Raising a lower bound with dressed operators: two empty orbitals and four lone pairs of thioformaldehyde with its C–S bond stretched to 2.75 Å

Thioformaldehyde (CH₂S, SMILES C=S), with its C–S bond stretched from 1.61 to 2.75 Å. It lies in the yz plane. We keep 8 electrons in 6 localized RHF/cc-pVDZ orbitals, and freeze the other 16. Filled in the mean field: 1 = s(S), 2 = sp(C), 3 = px(S), 4 = py(S). Empty: 5 = px(C), 6 = pz(S).

Let a_p and b_p remove an up and a down electron from orbital p, and E_pq = a_p†a_q + b_p†b_q. Then H = Σ h_pq E_pq + ½ Σ (pq|rs) (E_pq E_rs − δ_qr E_ps) is defined by these rounded integrals, with h_pq = h_qp and (pq|rs) = (qp|rs) = (rs|pq). Any others are set to zero. That can drop small repulsion integrals, apart from their mean field, which we add to h. With that and the rounding, this H is only a model of the active space. Energies are in millihartree.
h11 = −3506, h22 = −2493, h33 = −2912, h44 = −2920, h55 = −2002, h66 = −2897, h12 = −66, h16 = −102, h26 = −229, h35 = 79
(11|11) = 526, (11|22) = 243, (11|33) = 470, (11|44) = 473, (11|55) = 187, (11|66) = 456, (22|22) = 583, (22|33) = 236, (22|44) = 234, (22|55) = 506, (22|66) = 307, (33|33) = 462, (33|44) = 413, (33|55) = 187, (33|66) = 401, (44|44) = 468, (44|55) = 183, (44|66) = 403, (55|55) = 605, (55|66) = 244, (66|66) = 446
(12|12) = 8, (13|13) = 103, (14|14) = 104, (16|16) = 94, (23|23) = 4, (24|24) = 3, (25|25) = 59, (26|26) = 61, (34|34) = 26, (35|35) = 6, (36|36) = 24, (46|46) = 24, (56|56) = 7
(11|16) = −5, (11|26) = 71, (11|35) = −29, (22|12) = 10, (22|16) = 50, (22|26) = −103, (22|35) = 23, (33|16) = 5, (33|26) = 57, (33|35) = −28, (44|16) = 4, (44|26) = 58, (44|35) = −23, (55|12) = 2, (55|16) = 35, (55|26) = −107, (55|35) = 32, (66|12) = 5, (66|16) = 10, (66|26) = 46, (66|35) = −16
(12|16) = 27, (12|26) = 3, (13|15) = −11, (13|25) = 6, (13|36) = 4, (14|46) = 4, (15|25) = −2, (16|26) = −4, (16|35) = 4, (23|25) = 8, (23|36) = 7, (23|56) = −3, (24|46) = 7, (25|56) = −19, (26|35) = −14, (34|45) = −3, (36|56) = −2

E₀ is the lowest energy of this finite-basis H for 8 electrons with total spin 0. ⟨H⟩ is linear in the moments γ_pq = ⟨E_pq⟩ and Γ(pq|rs) = ⟨E_pq E_rs⟩ − δ_qr γ_ps, the spin-free one- and two-electron reduced density matrices (RDMs). As H is real, we can take the state to be real, with γ_pq = γ_qp and Γ(pq|rs) = Γ(rs|pq) = Γ(qp|sr). Minimizing ⟨H⟩ over all values of the moments that meet a chosen set of necessary conditions is a semidefinite program, and gives a lower bound (the variational 2-RDM method, or bootstrap).

Our operators are the excitations E_pq, the triplet excitations M_pq = √6 b_p†a_q, the singlet pairs S_pq = b_q a_p + b_p a_q, the triplet pairs T_pq = √6 a_q a_p, the hole pairs S† and T†, and c_p = √2 a_p and c†. The square roots only clear fractions. Averaging a state over all directions of its spin leaves γ and Γ unchanged, so we always do so, for trial states too. Then γ and Γ determine the averages of our operators' products, through ⟨a_p†a_q⟩ = γ_pq/2, ⟨a_p†b_r†b_s a_q⟩ = [2Γ(pq|rs) + Γ(ps|rq)]/6 and ⟨a_p†a_r†a_s a_q⟩ = [Γ(pq|rs) − Γ(ps|rq)]/6, and the same with a and b exchanged.

The N-representability conditions that we impose are:
- Sum rules, two for the number of electrons and one for the total spin: Σ γ_pp = 8, Σ_r Γ(pq|rr) = 7γ_pq and Σ_r Γ(pr|rq) = −2γ_pq.
- The square O†O has ⟨O†O⟩ ≥ 0 for every real combination O of the operators in a chosen basis, so that their moment matrix ⟨A†B⟩ is positive semidefinite. It has a block for each type of operator, and the constant 1 counts as type E. Complete blocks give the P (S, T), Q (S†, T†) and G (E, M) conditions.

For a cubic operator O, the three-body terms cancel in the anticommutator {O†, O} = O†O + OO†, which we take as its square. So ⟨{O†, O}⟩ ≥ 0 is one more condition on the same moments (Erdahl). Cubic operators in the basis get blocks of their own, with entries ⟨{A†, B}⟩. The blocks Ec and Ma hold the products E_pq c_r (spin 1/2) and M_pq a_r (spin 3/2), and if complete they give the T2 condition. Sc and Ta hold S_pq c_r (spin 1/2) and T_pq a_r (spin 3/2), and give T1. Not all are independent, as S_pq c_r + S_qr c_p + S_rp c_q = 0.

This H is small enough to diagonalize, so we do that first. To make a trial state, we take the main kets of the exact lowest state, and optimize and round their amplitudes. This trial state, which we don't normalize, gives an upper bound. In its kets, pq creates the singlet pair a_p†b_q† + a_q†b_p†, and pp creates a_p†b_p†.
ψ = 100|11 22 33 44⟩ + 86|11 26 35 44⟩ + 83|11 22 35 44⟩ + 37|11 25 36 44⟩ + 20|11 26 33 44⟩ − 13|11 35 44 66⟩ − 10|11 22 44 66⟩ − 10|11 33 44 55⟩ − 10|11 33 44 66⟩ − 9|11 22 44 55⟩ − 7|11 22 33 66⟩ + 6|11 44 55 66⟩ − 6|22 33 44 66⟩ − 5|11 26 44 55⟩ − 5|16 22 35 44⟩ − 2|12 33 44 66⟩ − 2|16 22 33 44⟩ − 2|22 35 44 66⟩ − |11 22 35 66⟩ − |12 33 44 55⟩ + |13 22 44 56⟩
Its energy is U ≈ −13906.216, and its correlation energy, counted from its first ket, is 63. The orbitals hold 2.00, 1.49, 1.23, 2.00, 0.77 and 0.51 electrons. By the gap we mean U minus the lower bound, and by a gain or loss a rise or fall of the lower bound. We also use E₀ to judge our progress and decide when to stop.

We start with every linear and quadratic operator in the basis. The bound is then −13914.22.

The solver's cost grows with the size of the moment matrix, so here we add dressed operators: fixed combinations of up to 4 terms, each of which takes only one row. To find candidates, we take the matrix that each cubic block would have if it were complete, as 1 − θ times its value at the minimizer plus θ times its value in ψ. We search it for small submatrices with a negative eigenvalue, and round the lowest eigenvectors of the most promising. There are three ways to use each: imposing only its own square, adding it to the basis as one operator, so that it can mix with the others in its block, and adding each of its terms separately. Each way includes the one before. At each step we try each candidate as one operator, and keep the one that gains most. Afterwards we compare the three ways for the winner and a random sample of the others. Choices are made before rounding, and ties or very near ties are broken arbitrarily. Gains, losses and computed bounds follow from the rounded gaps, so a very small gain or loss shows as zero. Moments, matrix entries, weights and other diagnostics are each rounded from unrounded values, so they can disagree in the last digits, or show as zero when small. Numbers are computed in floating point unless they are called proved. Proved bounds are rounded outwards, and the windows between them come from the printed numbers, as do percentages. By the minimizer we mean the optimal moments, taken near their analytic centre if they aren't unique.

The dual solution is a certificate: it writes ⟨H⟩ as the bound plus nonnegative terms, such as weighted squares. A term's slack is its value in ψ, so the slacks add up to the gap and show where the bound, or ψ, falls short. In a tight certificate, an operator's square can therefore have a large weight only if the operator nearly annihilates ψ. A certificate's split into squares isn't unique, so squares that we quote in different places can come from different splits. If a square averages to −v at the minimizer, forcing it up to zero should raise the bound by about kv²/2, where k is its stiffness. A new operator often gains more than that, since it allows other squares too. One extra solve gives the stiffness of every square: 1/k = gᵀ(∇²Φ)⁻¹g, where g is the gradient of that average with respect to the independent moments, and Φ = −μ Σ log det is the interior-point solver's barrier, summed over the blocks and scalar inequalities, at the central path's point with μ = gap/200.

Step 1. The gap is 8.00. We try 13 candidates, and show 6.
Slack in each block or other part of the certificate, leaving out any that rounds to zero: E 3.2, M 0.8, S 0.6, S† 2.0, T† 1.4.
The minimizer has Γ(22|55) = 0.88 (1.05 in ψ) and γ22 = 1.55 (1.49 in ψ). For A = S55c2, B = S66c2, C = S56c3 and D = S55c6,
⟨{A†, A}⟩ = 8 − 4γ22 − 8γ55 + 4Γ(22|55) + 4Γ(55|55) = 0.02
⟨{A†, B}⟩ = 4Γ(56|56) = 0.14, ⟨{B†, B}⟩ = 8 − 4γ22 − 8γ66 + 4Γ(22|66) + 4Γ(66|66) = −0.01
⟨{A†, C}⟩ = 2Γ(23|56) = 0.29, ⟨{B†, C}⟩ = 2Γ(23|65) = 0.19, ⟨{C†, C}⟩ = 4 − 2γ33 − 2γ55 − 2γ66 + Γ(33|55) + Γ(33|66) + 2Γ(55|66) + 2Γ(56|65) = 1.26
⟨{A†, D}⟩ = −4γ26 + 4Γ(26|55) = −0.37, ⟨{B†, D}⟩ = −4Γ(25|65) = 0.11, ⟨{C†, D}⟩ = 2γ35 − 2Γ(35|55) + 2Γ(36|65) = 1.01, ⟨{D†, D}⟩ = 8 − 8γ55 − 4γ66 + 4Γ(55|55) + 4Γ(55|66) = 2.73
So O = A − 0.5B − 0.3C + 0.2D has ⟨{O†, O}⟩ = −0.31, against 0.081 in ψ.
θ | O | ⟨{O†, O}⟩ | in ψ | k | kv²/2 | gain from its square | as one operator | as separate terms
0 | E52c6 + 0.2 E32c2 − 0.2 E56c2 + 0.1 E25c6 | −0.10 | 0.040 | 220 | 1.1 | 0.92 | 0.92 | 0.93
0 | E52c6 − 0.2 E56c2 | −0.054 | 0.059 | 260 | 0.38 | 0.42 | 0.42 | 0.43
0 | S55c2 − 0.5 S66c2 − 0.3 S56c3 + 0.2 S55c6 | −0.31 | 0.081 | 30 | 1.4 | 1.32 | 1.32 | 1.39
0 | S66c2 − 0.9 S55c2 | −0.25 | 0.074 | 20 | 0.63 | 0.69 | 0.69 | 0.70
0.7 | S55c2 − S66c2 + 0.2 S55c6 | −0.36 | 0.021 | 12 | 0.78 | 0.83 | 0.83 | 0.88
0 | S25c6 − 0.3 S56c2 + 0.1 S66c3 | −0.10 | 0.049 | 250 | 1.3 | 0.93 | 0.93 | 1.45
We keep S55c2 − 0.5 S66c2 − 0.3 S56c3 + 0.2 S55c6. To see why S55c2 and S55c6 go together, note that (S55c2)†|11 26 33 44⟩ = −(S55c6)†|11 22 33 44⟩. These kets have amplitudes 20 and 100 in ψ, so they cancel in the adjoint of S55c2 + 0.2 S55c6. Its square averages to 0.053 in ψ, against 0.10 for S55c2 alone.

Step 2. The gap is 6.68. We try 10 candidates, and show 5.
Terms with most slack, taking at most one from each block: the square of E55 + 0.93 E22 − 0.59 E26 − 2.33 + … with weight 203 has 1.6; the square of T16† − 0.36 T26† + 0.28 T12† + 0.16 T35† with weight 34 has 0.7; the square of S11† + 0.49 S44† + 0.32 S22† + 0.3 S33† + … with weight 48 has 0.6.
The minimizer has Γ(22|33) = 2.16 (1.92 in ψ) and Γ(33|66) = 0.65 (0.53 in ψ). For A = M32a6, B = M23a6 and C = M25a6,
⟨{A†, A}⟩ = 3γ33 − 2Γ(22|33) + Γ(22|66) − Γ(23|32) − Γ(26|62) − 2Γ(33|66) − Γ(36|63) = −0.07
⟨{A†, B}⟩ = −3Γ(23|23) = −0.09, ⟨{B†, B}⟩ = 3γ22 − 2Γ(22|33) − 2Γ(22|66) − Γ(23|32) − Γ(26|62) + Γ(33|66) − Γ(36|63) = 0.83
⟨{A†, C}⟩ = −3Γ(23|25) = −0.17, ⟨{B†, C}⟩ = −2Γ(22|35) − Γ(23|52) + Γ(35|66) − Γ(36|65) = −1.17, ⟨{C†, C}⟩ = 3γ22 − 2Γ(22|55) − 2Γ(22|66) − Γ(25|52) − Γ(26|62) + Γ(55|66) − Γ(56|65) = 2.47
So O = A + 0.4B + 0.2C has ⟨{O†, O}⟩ = −0.17, against 0.044 in ψ.
θ | O | ⟨{O†, O}⟩ | in ψ | k | kv²/2 | gain from its square | as one operator | as separate terms
0 | M32a6 − 0.1 M62a3 | −0.11 | 0.025 | 120 | 0.73 | 0.65 | 0.65 | 0.72
0 | M32a6 + 0.8 M62a5 − 0.7 M62a3 − 0.5 M63a6 | −0.43 | 0.23 | 4.1 | 0.38 | 0.32 | 0.32 | 0.86
0 | M32a6 + 0.4 M23a6 + 0.2 M25a6 | −0.17 | 0.044 | 70 | 1.0 | 0.68 | 0.68 | 1.07
0 | M32a6 + 0.2 M65a6 | −0.10 | 0.007 | 120 | 0.60 | 0.68 | 0.68 | 0.70
0 | S26c5 + 0.9 S66c3 + 0.7 S66c5 − 0.5 S22c5 | −0.38 | 0.11 | 5.1 | 0.37 | 0.24 | 0.24 | 0.29
We keep M32a6 + 0.4 M23a6 + 0.2 M25a6.

Step 3. The gap is 6.00. We try 13 candidates, and show 6.
The minimizer has γ66 = 0.543 (0.514 in ψ) and Γ(56|65) = 0.06 (0.15 in ψ; coefficient 7 in ⟨H⟩, counting every term with this moment). For A = S56c2 and B = S26c5,
⟨{A†, A}⟩ = 4 − 2γ22 − 2γ55 − 2γ66 + Γ(22|55) + Γ(22|66) + 2Γ(55|66) + 2Γ(56|65) = 1.118
⟨{A†, B}⟩ = −2 + γ22 + γ55 + γ66 − Γ(22|66) + Γ(25|52) − Γ(26|62) − Γ(55|66) − Γ(56|65) = −1.409, ⟨{B†, B}⟩ = 4 − 2γ22 − 2γ55 − 2γ66 + Γ(22|55) + 2Γ(22|66) + 2Γ(26|62) + Γ(55|66) = 1.70
So O = A + 0.8B has ⟨{O†, O}⟩ = −0.048, against 0.028 in ψ.
θ | O | ⟨{O†, O}⟩ | in ψ | k | kv²/2 | gain from its square | as one operator | as separate terms
0 | M32a6 + 0.2 M22a3 | −0.073 | 0.044 | 65 | 0.17 | 0.13 | 0.24 | 0.44
0 | S56c2 + 0.8 S26c5 | −0.048 | 0.028 | 320 | 0.37 | 0.31 | 0.31 | 0.39
0 | S25c6 − 0.3 S56c2 + 0.1 S66c3 | −0.094 | 0.049 | 96 | 0.42 | 0.37 | 0.37 | 0.55
0 | S66c2 + 0.5 S33c6 | −0.13 | 0.038 | 6.3 | 0.05 | 0.06 | 0.14 | 0.19
0.7 | S66c2 + 0.4 S33c6 − 0.3 S55c2 + 0.04 S44c2 | −0.16 | 0.023 | 9.4 | 0.12 | 0.11 | 0.17 | 0.33
0.7 | S66c2 + 0.4 S33c6 − 0.3 S55c2 | −0.14 | 0.025 | 8.9 | 0.09 | 0.08 | 0.13 | 0.22
We keep S25c6 − 0.3 S56c2 + 0.1 S66c3.

Step 4. The gap is 5.63. We try 11 candidates, and show 5.
Slack by part: E 2.0, M 0.5, S 0.3, S† 1.5, T† 0.2, Ma 0.4, Sc 0.7.
The minimizer has Γ(33|66) = 0.64 (0.53 in ψ) and Γ(23|63) = 0.06 (0.01 in ψ; coefficient 14 in ⟨H⟩). For A = M32a6, B = M52a6, C = M22a3 and D = M23a6,
⟨{A†, A}⟩ = 3γ33 − 2Γ(22|33) + Γ(22|66) − Γ(23|32) − Γ(26|62) − 2Γ(33|66) − Γ(36|63) = −0.02
⟨{A†, B}⟩ = 3γ35 − 2Γ(22|35) − Γ(23|52) − 2Γ(35|66) − Γ(36|65) = −0.01, ⟨{B†, B}⟩ = 3γ55 − 2Γ(22|55) + Γ(22|66) − Γ(25|52) − Γ(26|62) − 2Γ(55|66) − Γ(56|65) = 0.02
⟨{A†, C}⟩ = −3Γ(23|63) = −0.19, ⟨{B†, C}⟩ = −Γ(23|65) − 2Γ(25|63) = −0.17, ⟨{C†, C}⟩ = 3γ22 − 3Γ(22|22) − Γ(22|33) − 2Γ(23|32) = 0.71
⟨{A†, D}⟩ = −3Γ(23|23) = −0.06, ⟨{B†, D}⟩ = −3Γ(23|25) = −0.05, ⟨{C†, D}⟩ = 3Γ(22|26) + Γ(23|36) − Γ(26|33) = 0.69, ⟨{D†, D}⟩ = 3γ22 − 2Γ(22|33) − 2Γ(22|66) − Γ(23|32) − Γ(26|62) + Γ(33|66) − Γ(36|63) = 0.94
So O = A + 0.7B + 0.6C − 0.3D has ⟨{O†, O}⟩ = −0.25, against 0.063 in ψ.
θ | O | ⟨{O†, O}⟩ | in ψ | k | kv²/2 | gain from its square | as one operator | as separate terms
0 | M32a6 + 0.7 M52a6 + 0.6 M22a3 − 0.3 M23a6 | −0.25 | 0.063 | 8.1 | 0.25 | 0.19 | 0.22 | 0.41
0.7 | M32a6 + 0.2 M65a6 + 0.1 M22a3 | −0.086 | 0.0077 | 110 | 0.41 | 0.31 | 0.32 | 0.39
0 | S66c2 + 0.4 S33c6 | −0.13 | 0.035 | 12 | 0.10 | 0.12 | 0.15 | 0.23
0.7 | S55c3 + 0.4 S26c5 − 0.2 S22c5 + 0.1 S66c5 | −0.089 | 0.010 | 15 | 0.06 | 0.08 | 0.08 | 0.26
0.7 | S55c3 − 0.3 S33c5 + 0.2 S26c5 | −0.049 | 0.0050 | 17 | 0.02 | 0.04 | 0.09 | 0.36
We keep M32a6 + 0.2 M65a6 + 0.1 M22a3.

Step 5. The gap is 5.31. We try 8 candidates, and show 5.
The minimizer has Γ(22|35) = 0.78 (0.72 in ψ; coefficient 46 in ⟨H⟩) and Γ(26|53) = −0.05 (0.04 in ψ; coefficient −28 in ⟨H⟩). For A = S22c5, B = S22c3, C = S26c3 and D = S56c2,
⟨{A†, A}⟩ = 8 − 8γ22 − 4γ55 + 4Γ(22|22) + 4Γ(22|55) = 1.22
⟨{A†, B}⟩ = −4γ35 + 4Γ(22|35) = 1.404, ⟨{B†, B}⟩ = 8 − 8γ22 − 4γ33 + 4Γ(22|22) + 4Γ(22|33) = 2.96
⟨{A†, C}⟩ = 2Γ(26|53) = −0.097, ⟨{B†, C}⟩ = −4γ26 + 4Γ(22|26) + 2Γ(26|33) = 1.44, ⟨{C†, C}⟩ = 4 − 2γ22 − 2γ33 − 2γ66 + Γ(22|33) + 2Γ(22|66) + 2Γ(26|62) + Γ(33|66) = 1.65
⟨{A†, D}⟩ = 2γ26 − 2Γ(22|26) − 2Γ(25|56) − 2Γ(26|55) = −1.00, ⟨{B†, D}⟩ = −2Γ(25|36) − 2Γ(26|35) = −0.99, ⟨{C†, D}⟩ = γ35 + Γ(23|52) − Γ(35|66) − Γ(36|65) = −0.13, ⟨{D†, D}⟩ = 4 − 2γ22 − 2γ55 − 2γ66 + Γ(22|55) + Γ(22|66) + 2Γ(55|66) + 2Γ(56|65) = 1.23
So O = A − 0.6B + 0.6C + 0.3D has ⟨{O†, O}⟩ = −0.14, against 0.23 in ψ.
θ | O | ⟨{O†, O}⟩ | in ψ | k | kv²/2 | gain from its square | as one operator | as separate terms
0 | E25c3 + 0.8 E25c5 | −0.070 | 0.031 | 30 | 0.07 | 0.04 | 0.04 | 0.04
0 | M23a6 − 0.9 M22a5 + 0.9 M25a6 − 0.6 M62a5 | −0.32 | 0.043 | 10 | 0.51 | 0.24 | 0.25 | 0.37
0.7 | S26c5 + 0.7 S66c3 + 0.7 S66c5 − 0.6 S22c5 | −0.27 | 0.024 | 14 | 0.51 | 0.25 | 0.25 | 0.74
0 | S66c2 + 0.7 S25c3 + 0.4 S33c2 | −0.10 | 0.047 | 5.0 | 0.03 | 0.02 | 0.02 | 0.07
0 | S22c5 − 0.6 S22c3 + 0.6 S26c3 + 0.3 S56c2 | −0.14 | 0.23 | 11 | 0.11 | 0.08 | 0.08 | 0.35
We keep S26c5 + 0.7 S66c3 + 0.7 S66c5 − 0.6 S22c5. Note that S22c5|11 22 35 44⟩ = S26c5|11 26 35 44⟩. These kets have amplitudes 83 and 86 in ψ, so they cancel in S22c5 − 0.97 S26c5. Its square averages to 0.54 in ψ, against 1.2 for S22c5 alone.

Step 6. The gap is 5.06. We try 10 candidates, and show 5.
The minimizer has Γ(22|55) = 1.00 (1.05 in ψ) and γ66 = 0.532 (0.514 in ψ). For A = S25c6, B = S22c5, C = S22c3 and D = S66c5,
⟨{A†, A}⟩ = 4 − 2γ22 − 2γ55 − 2γ66 + 2Γ(22|55) + Γ(22|66) + 2Γ(25|52) + Γ(55|66) = 0.007
⟨{A†, B}⟩ = 2γ26 − 2Γ(22|26) + 2Γ(25|56) = −0.155, ⟨{B†, B}⟩ = 8 − 8γ22 − 4γ55 + 4Γ(22|22) + 4Γ(22|55) = 1.18
⟨{A†, C}⟩ = 2Γ(25|36) = −0.02, ⟨{B†, C}⟩ = −4γ35 + 4Γ(22|35) = 1.36, ⟨{C†, C}⟩ = 8 − 8γ22 − 4γ33 + 4Γ(22|22) + 4Γ(22|33) = 3.05
⟨{A†, D}⟩ = 2γ26 − 2Γ(25|56) − 2Γ(26|55) − 2Γ(26|66) = 0.29, ⟨{B†, D}⟩ = 4Γ(26|26) = −0.70, ⟨{C†, D}⟩ = 0, ⟨{D†, D}⟩ = 8 − 4γ55 − 8γ66 + 4Γ(55|66) + 4Γ(66|66) = 3.02
So O = A + 0.2B − 0.1C − 0.05D has ⟨{O†, O}⟩ = −0.035, against 0.015 in ψ.
θ | O | ⟨{O†, O}⟩ | in ψ | k | kv²/2 | gain from its square | as one operator | as separate terms
0 | M33a5 + 0.7 M65a6 − 0.3 M53a5 | −0.10 | 0.012 | 12 | 0.06 | 0.08 | 0.10 | 0.14
0 | S25c6 + 0.7 S36c2 − 0.2 S56c2 | −0.053 | 0.013 | 60 | 0.08 | 0.15 | 0.33 | 0.56
0 | S25c6 + 0.1 S22c5 − 0.1 S66c5 | −0.025 | 0.0078 | 1900 | 0.59 | 0.33 | 0.41 | 0.49
0 | S25c6 + 0.2 S22c5 − 0.1 S22c3 − 0.05 S66c5 | −0.035 | 0.015 | 450 | 0.28 | 0.23 | 0.31 | 0.53
0 | S25c6 − 0.1 S66c5 | −0.020 | 0.0082 | 1000 | 0.20 | 0.18 | 0.34 | 0.42
We keep S25c6 + 0.1 S22c5 − 0.1 S66c5. Note that (S25c6)†|11 26 33 44⟩ = 0.5 (S66c5)†|11 22 33 44⟩. These kets have amplitudes 20 and 100 in ψ, so they cancel in the adjoint of S25c6 − 0.1 S66c5. Its square averages to 0.0082 in ψ, against 0.033 for S25c6 alone.

Step 7. The gap is 4.65. We try 10 candidates, and show 5.
Terms with most slack: the square of E55 + 0.93 E22 − 0.6 E26 − 2.39 + … with weight 203 has 1.3; the square of S22† + 0.54 S16† + 0.3 S66† + 0.26 S26† + … with weight 29 has 0.6; the square of S55c2 − 0.5 S66c2 − 0.3 S56c3 + 0.2 S55c6 with weight 5.5 has 0.44.
The minimizer has γ66 = 0.524 (0.514 in ψ) and γ22 = 1.508 (1.492 in ψ). For A = S66c2, B = S35c6, C = S55c6 and D = S44c2,
⟨{A†, A}⟩ = 8 − 4γ22 − 8γ66 + 4Γ(22|66) + 4Γ(66|66) = 0.013
⟨{A†, B}⟩ = −2Γ(23|65) − 2Γ(25|63) = −0.233, ⟨{B†, B}⟩ = 4 − 2γ33 − 2γ55 − 2γ66 + 2Γ(33|55) + Γ(33|66) + 2Γ(35|53) + Γ(55|66) = 2.49
⟨{A†, C}⟩ = −4Γ(25|65) = 0.04, ⟨{B†, C}⟩ = −4γ35 + 4Γ(35|55) + 2Γ(35|66) = −1.83, ⟨{C†, C}⟩ = 8 − 8γ55 − 4γ66 + 4Γ(55|55) + 4Γ(55|66) = 2.23
⟨{A†, D}⟩ = 4Γ(46|46) = −0.39, ⟨{B†, D}⟩ = 0, ⟨{C†, D}⟩ = 0, ⟨{D†, D}⟩ = 8 − 4γ22 − 8γ44 + 4Γ(22|44) + 4Γ(44|44) = 5.86
So O = A + 0.2B + 0.1C + 0.07D has ⟨{O†, O}⟩ = −0.049, against 0.036 in ψ.
θ | O | ⟨{O†, O}⟩ | in ψ | k | kv²/2 | gain from its square | as one operator | as separate terms
0 | E25c3 + 0.8 E25c5 + 0.7 E63c5 − 0.4 E63c3 | −0.082 | 0.051 | 18 | 0.06 | 0.07 | 0.07 | 0.07
0 | M63a5 − 0.2 M62a6 | −0.030 | 0.0022 | 21 | 0.01 | 0.03 | 0.03 | 0.03
0 | S22c5 − 0.6 S22c3 + 0.6 S26c3 + 0.3 S56c2 | −0.074 | 0.23 | 10 | 0.03 | 0.03 | 0.26 | 0.32
0.7 | S55c3 − 0.2 S33c5 + 0.15 S26c5 | −0.035 | 0.0006 | 22 | 0.01 | 0.01 | 0.05 | 0.12
0 | S66c2 + 0.2 S35c6 + 0.1 S55c6 + 0.07 S44c2 | −0.049 | 0.036 | 32 | 0.04 | 0.05 | 0.08 | 0.16
We keep S22c5 − 0.6 S22c3 + 0.6 S26c3 + 0.3 S56c2.

Step 8. The gap is 4.39. We try 11 candidates, and show 6.
The minimizer has Γ(33|66) = 0.59 (0.53 in ψ). For A = M63a5, B = M35a6 and C = M55a6,
⟨{A†, A}⟩ = 3γ66 + Γ(33|55) − 2Γ(33|66) − Γ(35|53) − Γ(36|63) − 2Γ(55|66) − Γ(56|65) = −0.012
⟨{A†, B}⟩ = 3Γ(36|36) = −0.15, ⟨{B†, B}⟩ = 3γ33 − 2Γ(33|55) − 2Γ(33|66) − Γ(35|53) − Γ(36|63) + Γ(55|66) − Γ(56|65) = 1.51
⟨{A†, C}⟩ = 3Γ(36|56) = −0.05, ⟨{B†, C}⟩ = 3γ35 − 3Γ(35|55) − 2Γ(35|66) − Γ(36|65) = 1.25, ⟨{C†, C}⟩ = 3γ55 − 3Γ(55|55) − Γ(55|66) − 2Γ(56|65) = 1.44
So O = A + 0.2B − 0.2C has ⟨{O†, O}⟩ = −0.034, against 0.036 in ψ.
θ | O | ⟨{O†, O}⟩ | in ψ | k | kv²/2 | gain from its square | as one operator | as separate terms
0 | M63a5 + 0.4 M53a6 + 0.3 M35a6 − 0.3 M55a6 | −0.071 | 0.019 | 8.9 | 0.02 | 0.03 | 0.03 | 0.06
0 | M63a5 + 0.2 M35a6 − 0.2 M55a6 | −0.034 | 0.036 | 15 | 0.01 | 0.01 | 0.01 | 0.03
0.7 | M63a5 + 0.4 M53a6 + 0.2 M35a6 − 0.2 M55a6 | −0.065 | 0.011 | 14 | 0.03 | 0.05 | 0.05 | 0.06
0.7 | M63a5 + 0.3 M53a6 + 0.07 M52a5 | −0.034 | 0.0014 | 21 | 0.01 | 0.05 | 0.05 | 0.05
0.7 | S55c3 − 0.3 S25c6 − 0.3 S33c5 + 0.1 S26c5 | −0.028 | 0.0022 | 19 | 0.01 | 0.03 | 0.07 | 0.16
0.7 | S55c3 − 0.2 S33c5 + 0.14 S26c5 | −0.019 | 0.0006 | 21 | <0.01 | 0.01 | 0.09 | 0.11
We keep S55c3 − 0.2 S33c5 + 0.14 S26c5. Note that S55c3|11 33 44 55⟩ = S26c5|11 26 35 44⟩. These kets have amplitudes −10 and 86 in ψ, so they cancel in S55c3 + 0.12 S26c5. Its square averages to 0.0024 in ψ, against 0.034 for S55c3 alone.

Step 9. The gap is 4.30. We try 9 candidates, and show 5.
The minimizer has Γ(22|33) = 2.00 (1.92 in ψ) and Γ(33|66) = 0.59 (0.53 in ψ). For A = M32a6 and B = M22a5,
⟨{A†, A}⟩ = 3γ33 − 2Γ(22|33) + Γ(22|66) − Γ(23|32) − Γ(26|62) − 2Γ(33|66) − Γ(36|63) = 0.016
⟨{A†, B}⟩ = −2Γ(23|65) − Γ(25|63) = −0.211, ⟨{B†, B}⟩ = 3γ22 − 3Γ(22|22) − Γ(22|55) − 2Γ(25|52) = 1.83
So O = A + 0.1B has ⟨{O†, O}⟩ = −0.0079, against 0.0061 in ψ.
θ | O | ⟨{O†, O}⟩ | in ψ | k | kv²/2 | gain from its square | as one operator | as separate terms
0 | M32a6 + 0.1 M22a5 | −0.0079 | 0.0061 | 700 | 0.02 | 0.03 | 0.05 | 0.06
0 | M63a5 + 0.4 M55a6 − 0.3 M35a6 − 0.2 M32a3 | −0.036 | 0.019 | 8.7 | 0.01 | 0.00 | 0.00 | 0.01
0.7 | M63a5 − 0.2 M32a3 + 0.2 M53a6 − 0.1 M52a3 | −0.023 | 0.0018 | 24 | 0.01 | 0.01 | 0.01 | 0.01
0.7 | M63a5 + 0.4 M53a6 − 0.1 M32a3 | −0.024 | 0.0024 | 23 | 0.01 | 0.01 | 0.01 | 0.01
0 | S66c2 + 0.5 S22c6 − 0.5 S55c2 + 0.1 S44c2 | −0.087 | 0.064 | 19 | 0.07 | 0.05 | 0.08 | 0.09
We keep S66c2 + 0.5 S22c6 − 0.5 S55c2 + 0.1 S44c2.

Step 10. The gap is 4.22. We try 10 candidates, and show 5.
The minimizer has Γ(33|33) = 0.57 (0.46 in ψ). For A = M33a5, B = M65a6 and C = M25a6,
⟨{A†, A}⟩ = 3γ33 − 3Γ(33|33) − Γ(33|55) − 2Γ(35|53) = 0.287
⟨{A†, B}⟩ = Γ(33|66) + 2Γ(36|63) = −0.443, ⟨{B†, B}⟩ = 3γ66 − Γ(55|66) − 2Γ(56|65) − 3Γ(66|66) = 0.64
⟨{A†, C}⟩ = 2Γ(23|36) + Γ(26|33) = −0.36, ⟨{B†, C}⟩ = 3γ26 − Γ(25|56) − 2Γ(26|55) − 3Γ(26|66) = 0.84, ⟨{C†, C}⟩ = 3γ22 − 2Γ(22|55) − 2Γ(22|66) − Γ(25|52) − Γ(26|62) + Γ(55|66) − Γ(56|65) = 2.36
So O = A + 0.8B − 0.1C has ⟨{O†, O}⟩ = −0.051, against 0.013 in ψ.
θ | O | ⟨{O†, O}⟩ | in ψ | k | kv²/2 | gain from its square | as one operator | as separate terms
0.7 | M33a5 + 0.7 M65a6 + 0.2 M23a6 | −0.046 | 0.0034 | 19 | 0.02 | 0.03 | 0.04 | 0.05
0 | M33a5 + 0.8 M65a6 − 0.1 M25a6 | −0.051 | 0.013 | 16 | 0.02 | 0.03 | 0.04 | 0.05
0 | S55c2 − 0.4 S56c3 + 0.3 S55c6 − 0.1 S33c2 | −0.036 | 0.033 | 89 | 0.06 | 0.06 | 0.06 | 0.09
0.7 | S55c2 + 0.8 S36c5 − 0.3 S56c3 + 0.17 S25c3 | −0.053 | 0.0048 | 19 | 0.03 | 0.04 | 0.12 | 0.15
0 | S55c2 + 0.3 S55c6 − 0.3 S56c3 | −0.018 | 0.018 | 120 | 0.02 | 0.02 | 0.04 | 0.06
We keep S55c2 + 0.8 S36c5 − 0.3 S56c3 + 0.17 S25c3. Note that (S55c2)†|11 26 33 44⟩ = −2 (S36c5)†|11 22 35 44⟩. These kets have amplitudes 20 and 83 in ψ, so they cancel in the adjoint of S55c2 + 0.48 S36c5. Its square averages to 0.054 in ψ, against 0.10 for S55c2 alone.

Step 11. The gap is 4.10. We try 7 candidates, and show 5.
Slack by part: E 1.36, M 0.38, S 0.27, S† 1.34, T† 0.08, Ma 0.08, Sc 0.59.
θ | O | ⟨{O†, O}⟩ | in ψ | k | kv²/2 | gain from its square | as one operator | as separate terms
0 | M32a6 + 0.1 M22a5 | −0.0086 | 0.0061 | 630 | 0.02 | 0.03 | 0.06 | 0.06
0 | M65a6 + 0.9 M33a5 + 0.3 M62a5 − 0.16 M25a6 | −0.025 | 0.021 | 13 | <0.01 | 0.00 | 0.01 | 0.07
0.7 | M33a5 + 0.55 M22a5 + 0.13 M62a5 − 0.1 M25a6 | −0.0078 | 0.0011 | 110 | <0.01 | 0.00 | 0.04 | 0.10
0 | M32a6 − 0.2 M33a5 | −0.0086 | 0.0069 | 640 | 0.02 | 0.03 | 0.06 | 0.07
0 | S22c6 + 0.16 S35c2 − 0.13 S33c2 + 0.1 S26c1 | −0.0076 | 0.018 | 40 | <0.01 | 0.00 | 0.03 | 0.08
We keep M32a6 − 0.2 M33a5.

Step 12. The gap is 4.04. We try 8 candidates, and show 5.
θ | O | ⟨{O†, O}⟩ | in ψ | k | kv²/2 | gain from its square | as one operator | as separate terms
0.7 | M11a6 − 0.06 M31a5 + 0.03 M13a5 | −0.0014 | 0.00009 | 23000 | 0.02 | 0.04 | 0.04 | 0.04
0 | M11a6 − 0.1 M31a5 | −0.00090 | 0.00063 | 20000 | 0.01 | 0.02 | 0.02 | 0.02
0 | M11a6 − 0.02 M51a5 | −0.00091 | 0.0014 | 20000 | 0.01 | 0.01 | 0.01 | 0.01
0 | S66c2 − 0.4 S55c2 + 0.1 S35c6 + 0.05 S44c2 | −0.015 | 0.017 | 100 | 0.01 | 0.01 | 0.04 | 0.04
0 | S25c3 + 0.3 S33c2 + 0.3 S36c5 − 0.1 S56c3 | −0.011 | 0.014 | 49 | <0.01 | 0.01 | 0.01 | 0.07
We keep S66c2 − 0.4 S55c2 + 0.1 S35c6 + 0.05 S44c2.

With 12 dressed operators, the bound is −13910.22 and the gap is 4.00. We stop here to keep the program small. The operators' squares alone would leave a gap of 4.86, and their separate terms (25 operators) would leave 3.86.
For comparison, a greedy search with up to 12 plain operators, which also adds many operators at once and prunes them, picks these, with the gap after each: M32a6 and M62a3 → 6.88; S55c2, S55c6 and S56c3 → 5.91; M23a6 and M25a6 → 5.34; S25c6, S56c2 and S66c3 → 5.02; M22a5 and M62a5 → 4.62.

Completing every cubic block would leave a gap of 1.272.

The sum-of-squares certificate for the conditions that we chose, rounded to rational numbers and verified in exact arithmetic, proves E₀ ≥ −13910.22. These are some of its main squares:
weight | operator | slack
194 | E55 + 0.95 E22 − 0.61 E26 − 2.34 + … | 1.04
156 | S11† + 0.17 S44† + 0.17 S33† + 0.13 S66† + … | 0.19
45 | S55 − 0.22 S26 + 0.2 S22 + 0.19 S66 + … | 0.14
30 | S22† + 0.27 S66† + 0.2 S26† + 0.17 S12† + … | 0.60
13 | S36† + 0.87 S23† + 0.85 S25† − 0.05 S56† + … | 0.32
8.5 | M35 + 0.41 M62 + 0.32 M22 − 0.28 M66 + … | 0.21
Since S11† puts an electron into the nearly full s(S), it nearly annihilates ψ, and its square averages to only 0.0037 there.

With the trial state, we have proved −13910.22 ≤ E₀ ≤ −13906.21, a window of 4.01, or 6.4% of ψ's correlation energy. Our earlier diagonalization gave E₀ ≈ −13906.39, so the lower bound is off by 3.83 and the upper by 0.18.